Is the CCSD density matrix that of any state? Singlet isodiazene (H₂NN) with N1–N2 at 2.4 Å, (12e, 10o)

The model geometry, chosen for the singlet, is planar C2v, with these bond lengths in Å: N1–N2 1.20; N1–H1, N1–H2 1.05. Angle: H1–N1–H2 111°. From there N1–N2 is set to 2.4 Å, the pieces moving rigidly. H is the Coulomb Hamiltonian of 12 electrons in the 10 natural orbitals of a ¹A₁ CASSCF/cc-pVDZ solution, with 2 inner orbitals (2 a₁) kept full. This finite model is defined by its integrals in double precision, and its lower bounds say nothing about the continuum.

Orbitals (C2v labels; main atomic weights):
1 (a₁): mainly s; N1 2s 63%, N2 2s 19%
2 (a₁): mainly s; N2 2s 79%, N1 2s 15%
3 (b₂): σ(N–H); N1 2p 59%, H 1s 40%
4 (a₁): σ(N–N, N–H); N1 2p 72%, H 1s 22%
5 (b₂): N2 2p
6 (b₁): π(N1–N2); N1 2p 55%, N2 2p 45%
7 (b₁): π*(N1–N2); N2 2p 55%, N1 2p 45%
8 (a₁): N2 2p
9 (a₁): σ*(N–H); H 1s 56%, N1 2p 19%
10 (b₂): σ*(N–H); H 1s 58%, N1 2p 39%

The determinant Φ with occupations |2222220000⟩ lies at −109.6158 hartree. E is H's lowest singlet eigenvalue, in millihartree (mEh) from there, and −E will be called the correlation energy. Which positivity conditions do the CCSD moments break, and does that take the CCSD energy below E?

Energy bounds are rounded outwards (lower ones down, upper ones up), and the Hartree–Fock, MP2, CCSD and CCSD(T) energies towards E. The bounds' gaps, and the percentages that follow, come from the printed numbers.

⟨H⟩ is linear in the one- and two-electron density matrices (the moments), so its minimum under conditions that every state obeys is a lower bound, here certified in interval arithmetic. The minimizing moments are called the optimum. With annihilators a, occupations n = a†a and their total N, ⟨B†B⟩ ≥ 0 for any linear combination B of monomials aa (D), a†a† (Q) or a†a (G). For aaa (T1) or a†aa (T2), the three-electron terms cancel in ⟨B†B + BB†⟩ ≥ 0. The moments are spin-invariant, and obey the sum rules ⟨X(N − 12)⟩ = ⟨XS_z⟩ = 0 for X = 1 or a†a.

Full CI (3,644 ¹A₁ functions) gives a state Ψ with the leading weights |2222220000⟩ 0.546, |2222202000⟩ 0.337, |2222020200⟩ 0.036, |2222002200⟩ 0.026, |2221211100⟩ 0.0063, |2211220011⟩ 0.0045. Another singlet lies only about 4.6 mEh higher, so an optimum may resemble a mixture of states more than Ψ. Ψ proves E ≤ −283.078 and is numerically exact, so a lower bound's gap to that is its own slack. MP2, CCSD (iterated from the CISD amplitudes) and CCSD(T) are floating-point values for the same H, on the restricted Hartree–Fock solution that Φ relaxes to. Its HOMO–LUMO gap is 0.24 hartree. In mEh from Φ, it lies at −0.352, MP2 at −221.452, CCSD at −280.050 and CCSD(T) at −284.622.

The CCSD moments are symmetrized matrix elements between its left (Λ) and right states. They obey the sum rules and give its energy, but since the two states differ, squares need not be positive. Like the optima, they are uncertified. In this selection, n with no arrow counts both spins, and S is an orbital's spin.
rounded mean of | Ψ | CCSD | DQG+T1+T2 | DQG
n₁ | 1.990 | 1.992 | 1.988 | 1.972
n₂ | 1.985 | 1.985 | 1.985 | 1.980
n₃ | 1.973 | 1.973 | 1.972 | 1.964
n₄ | 1.967 | 1.979 | 1.960 | 1.915
n₅ | 1.869 | 1.885 | 1.855 | 1.818
n₆ | 1.226 | 1.132 | 1.243 | 1.354
n₇ | 0.776 | 0.869 | 0.768 | 0.732
n₈ | 0.162 | 0.133 | 0.175 | 0.197
n₉ | 0.027 | 0.027 | 0.028 | 0.033
n₁₀ | 0.026 | 0.026 | 0.027 | 0.034
a†₇↑a†₇↓a₆↓a₆↑ | −0.473 | −0.488 | −0.462 | −0.409
a†₈↑a†₈↓a₅↓a₅↑ | −0.243 | −0.232 | −0.238 | −0.218
a†₁₀↑a†₁₀↓a₃↓a₃↑ | −0.075 | −0.075 | −0.075 | −0.079
S₄·S₈ | −0.007 | 0.001 | −0.011 | −0.031
S₉·S₁₀ | −0.006 | −0.006 | −0.006 | −0.005

An eigenvalue is the least value of a condition's mean square over B with coefficients of norm 1. For the CCSD moments:
condition | eigenvalue | its operator B
D | −0.0025 | 0.57 a₇↓a₆↑ − 0.57 a₇↑a₆↓ − 0.43 a₆↓a₆↑ − 0.37 a₇↓a₇↑ + 0.16 a₈↓a₈↑ + …
Q | −0.0027 | 0.57 a†₆↑a†₇↓ − 0.57 a†₆↓a†₇↑ + 0.42 a†₇↑a†₇↓ + 0.35 a†₆↑a†₆↓ − 0.16 a†₅↑a†₅↓ + …
G | −0.0062 | 0.46 a†₄↑a₈↑ + 0.46 a†₄↓a₈↓ + 0.34 a†₆↑a₇↑ + 0.34 a†₆↓a₇↓ + 0.31 a†₇↑a₆↑ + …
T1 | −0.0048 | 0.54 a₈↑a₇↓a₆↑ − 0.40 a₈↑a₇↑a₆↓ + 0.34 a₇↓a₇↑a₄↑ + 0.33 a₈↑a₇↓a₇↑ + 0.25 a₆↓a₆↑a₄↑ + …
T2 | −0.028 | 0.59 a†₆↓a₇↓a₇↑ − 0.43 n₇↓a₆↑ − 0.42 n₇↑a₆↑ + 0.37 n₆↓a₆↑ − 0.19 n₈↑a₆↑ + …

CCSD violates D, for example on orbitals 6 [π(N1–N2)] and 7 [π*(N1–N2)]. Take B₁ = a₆↓a₆↑, B₂ = a₇↓a₆↑ and B₃ = a₇↑a₆↓.
rounded mean of | Ψ | CCSD
B₁†B₁ = n₆↑n₆↓ | 0.6051 | 0.5576
B₂†B₂ = n₆↑n₇↓ | 0.0068 | 0.0057
B₃†B₃ = n₆↓n₇↑ | 0.0068 | 0.0057
B₁†B₂ = n₆↑a†₆↓a₇↓ | 0.0254 | 0.0548
B₁†B₃ = −n₆↓a†₆↑a₇↑ | −0.0254 | −0.0548
B₂†B₃ = a†₆↑a†₇↓a₇↑a₆↓ | −0.0038 | −0.0031
For B = B₁ − 5B₂ + 5B₃, the last column gives ⟨B†B⟩ = 0.5576 + 25×0.0057 + 25×0.0057 − 10×0.0548 − 10×0.0548 + 50×0.0031 = −0.0984, against 0.6271 in Ψ.

CCSD violates Q, for example on orbitals 6 [π(N1–N2)] and 7 [π*(N1–N2)]. Take B₁ = a†₇↑a†₇↓, B₂ = a†₆↑a†₇↓ and B₃ = a†₆↓a†₇↑.
rounded mean of | Ψ | CCSD
B₁†B₁ = (1−n₇↑)(1−n₇↓) = 1 − n₇↑ − n₇↓ + n₇↑n₇↓ | 0.6042 | 0.5575
B₂†B₂ = (1−n₆↑)(1−n₇↓) = 1 − n₆↑ − n₇↓ + n₆↑n₇↓ | 0.0059 | 0.0056
B₃†B₃ = (1−n₆↓)(1−n₇↑) = 1 − n₆↓ − n₇↑ + n₆↓n₇↑ | 0.0059 | 0.0056
B₁†B₂ = −(1 − n₇↓)a†₆↑a₇↑ | −0.0254 | −0.0548
B₁†B₃ = (1 − n₇↑)a†₆↓a₇↓ | 0.0254 | 0.0548
B₂†B₃ = a₇↓a₆↑a†₆↓a†₇↑ = a†₆↓a†₇↑a₇↓a₆↑ | −0.0038 | −0.0031
For B = B₁ + 4B₂ − 4B₃, the last column gives ⟨B†B⟩ = 0.5575 + 16×0.0056 + 16×0.0056 − 8×0.0548 − 8×0.0548 + 32×0.0031 = −0.0409, against 0.5082 in Ψ.

CCSD violates G, for example on orbitals 6 [π(N1–N2)] and 8 [N2 2p]. For B = a†₆↑a₈↓, B†B = (1−n₆↑)n₈↓ = n₈↓ − n₆↑n₈↓ has the mean 0.0351 in Ψ, but −0.0003 in CCSD.

CCSD violates T1, for example on orbitals 6 [π(N1–N2)], 7 [π*(N1–N2)] and 8 [N2 2p]. Take B₁ = a₈↑a₇↓a₇↑, B₂ = a₈↑a₇↑a₆↓ and B₃ = a₈↑a₇↓a₆↑ (braces are anticommutators).
rounded mean of | Ψ | CCSD
{B₁†, B₁} = n₇↑n₇↓n₈↑ + (1−n₇↑)(1−n₇↓)(1−n₈↑) = 1 − n₇↑ − n₇↓ − n₈↑ + n₇↑n₇↓ + n₇↑n₈↑ + n₇↓n₈↑ | 0.5926 | 0.4918
{B₂†, B₂} = n₆↓n₇↑n₈↑ + (1−n₆↓)(1−n₇↑)(1−n₈↑) | 0.0040 | 0.0061
{B₃†, B₃} = n₆↑n₇↓n₈↑ + (1−n₆↑)(1−n₇↓)(1−n₈↑) | 0.0084 | 0.0051
{B₁†, B₂} = −[n₇↑n₈↑ − (1−n₇↑)(1−n₈↑)]a†₇↓a₆↓ = (1 − n₇↑ − n₈↑)a†₇↓a₆↓ | 0.0279 | 0.0521
{B₁†, B₃} = [n₇↓n₈↑ − (1−n₇↓)(1−n₈↑)]a†₇↑a₆↑ = −(1 − n₇↓ − n₈↑)a†₇↑a₆↑ | −0.0278 | −0.0521
{B₂†, B₃} = [n₈↑ + (1−n₈↑)]a†₆↓a†₇↑a₇↓a₆↑ = a†₆↓a†₇↑a₇↓a₆↑ | −0.0038 | −0.0031
For B = B₁ − 4B₂ + 5B₃, the last column gives ⟨B†B + BB†⟩ = 0.4918 + 16×0.0061 + 25×0.0051 − 8×0.0521 − 10×0.0521 + 40×0.0031 = −0.0969, against 0.5174 in Ψ.

CCSD violates T2, for example on orbitals 6 [π(N1–N2)], 7 [π*(N1–N2)] and 8 [N2 2p]. Take B₁ = a†₇↓a₆↓a₆↑, B₂ = n₆↑a₇↑, B₃ = n₇↓a₇↑ and B₄ = n₈↓a₇↑, with {B₁†, B₄} = 0.
rounded mean of | Ψ | CCSD
{B₁†, B₁} = n₆↑n₆↓(1−n₇↓) + (1−n₆↑)(1−n₆↓)n₇↓ = n₇↓ + n₆↑n₆↓ − n₆↑n₇↓ − n₆↓n₇↓ | 0.983 | 0.984
{B₂†, B₂} = n₆↑n₇↑ + n₆↑(1−n₇↑) | 0.613 | 0.566
{B₃†, B₃} = n₇↑n₇↓ + (1−n₇↑)n₇↓ | 0.388 | 0.434
{B₄†, B₄} = n₇↑n₈↓ + (1−n₇↑)n₈↓ | 0.081 | 0.067
{B₁†, B₂} = −a†₆↑a₇↑a₆↑a†₆↑a†₆↓a₇↓ = −a†₆↑a†₆↓a₇↓a₇↑ | 0.473 | 0.488
{B₁†, B₃} = a†₆↑a†₆↓a₇↓a†₇↓a₇↓a₇↑ = a†₆↑a†₆↓a₇↓a₇↑ | −0.473 | −0.488
{B₂†, B₃} = n₆↑n₇↑n₇↓ + n₆↑(1−n₇↑)n₇↓ = n₆↑n₇↓ | 0.007 | 0.006
{B₂†, B₄} = n₆↑n₇↑n₈↓ + n₆↑(1−n₇↑)n₈↓ = n₆↑n₈↓ | 0.046 | 0.067
{B₃†, B₄} = n₇↑n₇↓n₈↓ + (1−n₇↑)n₇↓n₈↓ = n₇↓n₈↓ | 0.033 | 0.000
For B = B₁ − B₂ + B₃ + B₄, the last column gives ⟨B†B + BB†⟩ = 0.984 + 0.566 + 0.434 + 0.067 − 2×0.488 − 2×0.488 − 2×0.006 − 2×0.067 + 2×0.000 = −0.047, against 0.133 in Ψ.

The lower bounds L are:
conditions | L | gap over −E | seconds
DQ | −3006.449 | 962% | 0.4
DQG | −307.703 | 8.7% | 0.5
DQG+T1 | −295.672 | 4.4% | 1.3
DQG+T1+T2 | −284.527 | 0.51% | 15
Each comes with an identity ⟨H⟩ − L = a sum of squares, which holds for any moments that obey the sum rules. Split by condition, the certificates found give, in mEh:
certificate | moments | D | Q | G | T1 | T2 | rounding | ⟨H⟩ − L
DQ | Ψ | 412.555 | 2310.815 | – | – | – | 0.001 | 2723.371
DQ | CCSD | 411.893 | 2314.506 | – | – | – | 0.000 | 2726.399
DQG | Ψ | 1.819 | 7.158 | 15.647 | – | – | 0.001 | 24.625
DQG | CCSD | 1.803 | 7.107 | 18.743 | – | – | 0.000 | 27.653
DQG+T1 | Ψ | 0.000 | 3.153 | 4.761 | 4.679 | – | 0.001 | 12.594
DQG+T1 | CCSD | 0.000 | 3.443 | 6.116 | 6.063 | – | 0.000 | 15.622
DQG+T1+T2 | Ψ | 0.008 | 0.209 | 0.154 | 0.101 | 0.976 | 0.001 | 1.449
DQG+T1+T2 | CCSD | −0.002 | 0.186 | 0.595 | 0.100 | 3.599 | −0.001 | 4.477

CCSD is at least 3.028 mEh above E (about 1.1% of −E), although no state has its moments. Only DQG+T1+T2 shows that CCSD(T) is below E, and puts it at least 0.095 mEh below (about 0.034% of −E). MP2 is at least 61.626 mEh above E (about 22% of −E).